The Hartree–Fock weight in bromobenzene, from energy moments

Bromobenzene, C₆H₅Br, is the planar ring C(Br)–CH–CH–CH–CH–CH, numbered 1 to 6 in that order, with Br7 on C1. The ring atoms lie on a circle in the yz plane, with z pointing from its centre to C1 and numbers increasing from +z towards +y, and outside bonds are radial. Its bonds, and their symmetric copies, are C1–C2 = 1.40, C2–C3 = 1.40, C3–C4 = 1.40, C1–Br7 = 1.91 and C–H = 1.09 Å. Ĥ is the Coulomb Hamiltonian of 8 π electrons (68 more are frozen) in 7 orbitals: π₁² π₂² π₃² π₄² of Hartree–Fock (RHF) in cc-pVDZ, and the 3 virtual π combinations closest to the STO-3G space. Its rounded integrals define a finite-basis problem, not the continuum one. Energies are in mEh, with totals counted from E(RHF) = −2802.522 Eh. The Fock levels are π₁ −528 (24% on C1), π₂ −436 (67% on Br7), π₃ −350, π₄ −333 (26% on C4), π₅ 217, π₆ 224 and π₇ 445. Percentages are uncertified weights of orbitals on atoms and, below, of vectors in excitations i → a of the RHF determinant (only the largest are listed).

ψ is the lowest of 260 ¹A₁ states (in C₂v), with energy E₀. Bound w = |⟨Φ|ψ⟩|², for the RHF determinant Φ, from its Lanczos coefficients a_k (diagonal) and b_k, which encode its energy moments, and a sharp floor under the second level. Bounds are rounded outwards. Widths are taken from the printed bounds; other table entries, intermediate steps and diagnostics use unrounded values.

As exceptions, (V/D)², the share of the variance and the share of the slack come from the printed numbers.

The second ¹A₁ level (21% π₁ → π₅), rounded down, is β = 306. A verified Cholesky factorization of Ĥ − β plus a rank-one term proves that only ψ lies below it (this step needs the whole matrix, and is not timed below). So w is Φ's whole weight below 306. These are the heaviest excitations in ψ, each with the norm V and mean energy D of its part of ĤΦ, and the first-order weight (V/D)² (all uncertified):
excitation | coupling V | energy D | (V/D)² | weight in ψ
π₃ π₄ → π₅ π₆ | 91 | 754 | 0.015 | 0.021
π₃² → π₆² | 80 | 660 | 0.015 | 0.017
π₄² → π₅² | 64 | 679 | 0.0089 | 0.012
π₁ π₃ → π₆ π₇ | 75 | 1198 | 0.0039 | 0.0095
π₁ π₄ → π₅ π₇ | 69 | 1208 | 0.0033 | 0.0083

Their V² make up 57% of the variance, b₁² = 226.41². With a₁ = 0, Cantelli's inequality gives w ≥ 306²/(306² + 226.41²) ≈ 0.646. Next, a₂ = 839.91, so the Ritz values are 419.955 ∓ √(419.955² + 226.41²) = −57.14 and 897.05. As E₀ is below the first, averaging (Ĥ − 897.05)² in Φ gives w ≤ (226.41² + 897.05²)/954.19² ≈ 0.941 (Gauss). For the other side, the pivots of the Lanczos matrix minus β start from d₁ = −306, with d₂ = 839.91 − 306 + 226.41²/306 = 701.4. Closing the chain with a* = β + b₂²/d₂ = 306 + 384.10²/701.4 = 516.3 makes β an eigenvalue, with the levels −76.7, 306 and 1127 (Gauss–Radau) and the lowest eigenvector (1, −0.3390, 0.2195). No spectrum with these moments has less weight below β (Chebyshev–Markov–Stieltjes), so w ≥ 1/(1 + 0.3390² + 0.2195²) ≈ 0.859.

Repeating this for 6 steps (0.5 ms to find a_k and b_k), the lowest levels also enclose E₀ (Lehmann, Ritz). The last column uses the uncertified w = 0.90715:
k | a_k | b_k | d_k | a* | E₀ ≥ | E₀ ≤ | w ≥ | w ≤ | width/(1 − w)
1 | 0 | 226 | −306 | 138 | −167.6 | 0 | 0.646 | 1 | 3.8
2 | 840 | 384 | 701 | 516 | −76.8 | −57.1 | 0.859 | 0.941 | 0.88
3 | 1187 | 602 | 671 | 846 | −69.5 | −65.1 | 0.892 | 0.918 | 0.28
4 | 1755 | 618 | 910 | 726 | −67.65 | −66.83 | 0.9031 | 0.9092 | 0.066
5 | 1656 | 428 | 930 | 503 | −67.218 | −67.134 | 0.90655 | 0.90732 | 0.0083
6 | 2047 | 689 | 1545 | 614 | −67.163 | −67.152 | 0.90707 | 0.90718 | 0.0012

At k = 3, 58% of the slack is in the lower bound, whose spectrum puts 0.061 at 306. The true second level has 4.9×10⁻⁸, and the heaviest excited levels have 0.052 at 474 (30% π₃ π₄ → π₅ π₆), 0.0063 at 926 (16% π₂ π₄ → π₅ π₇) and 0.0063 at 972 (13% π₃² → π₇²), uncertified. Lowering β to 119 or 7 would leave w ≥ 0.838 or 0.606. Knowing E₀ = −67.16 would give Eckart's w ≥ 306/373.16 ≈ 0.820, and Gordon's w ≤ 1/(1 + (67.16/226.41)²) ≈ 0.920, and then [0.896, 0.909] at k = 2, [0.9047, 0.9074] at k = 3 and [0.90669, 0.90717] at k = 4.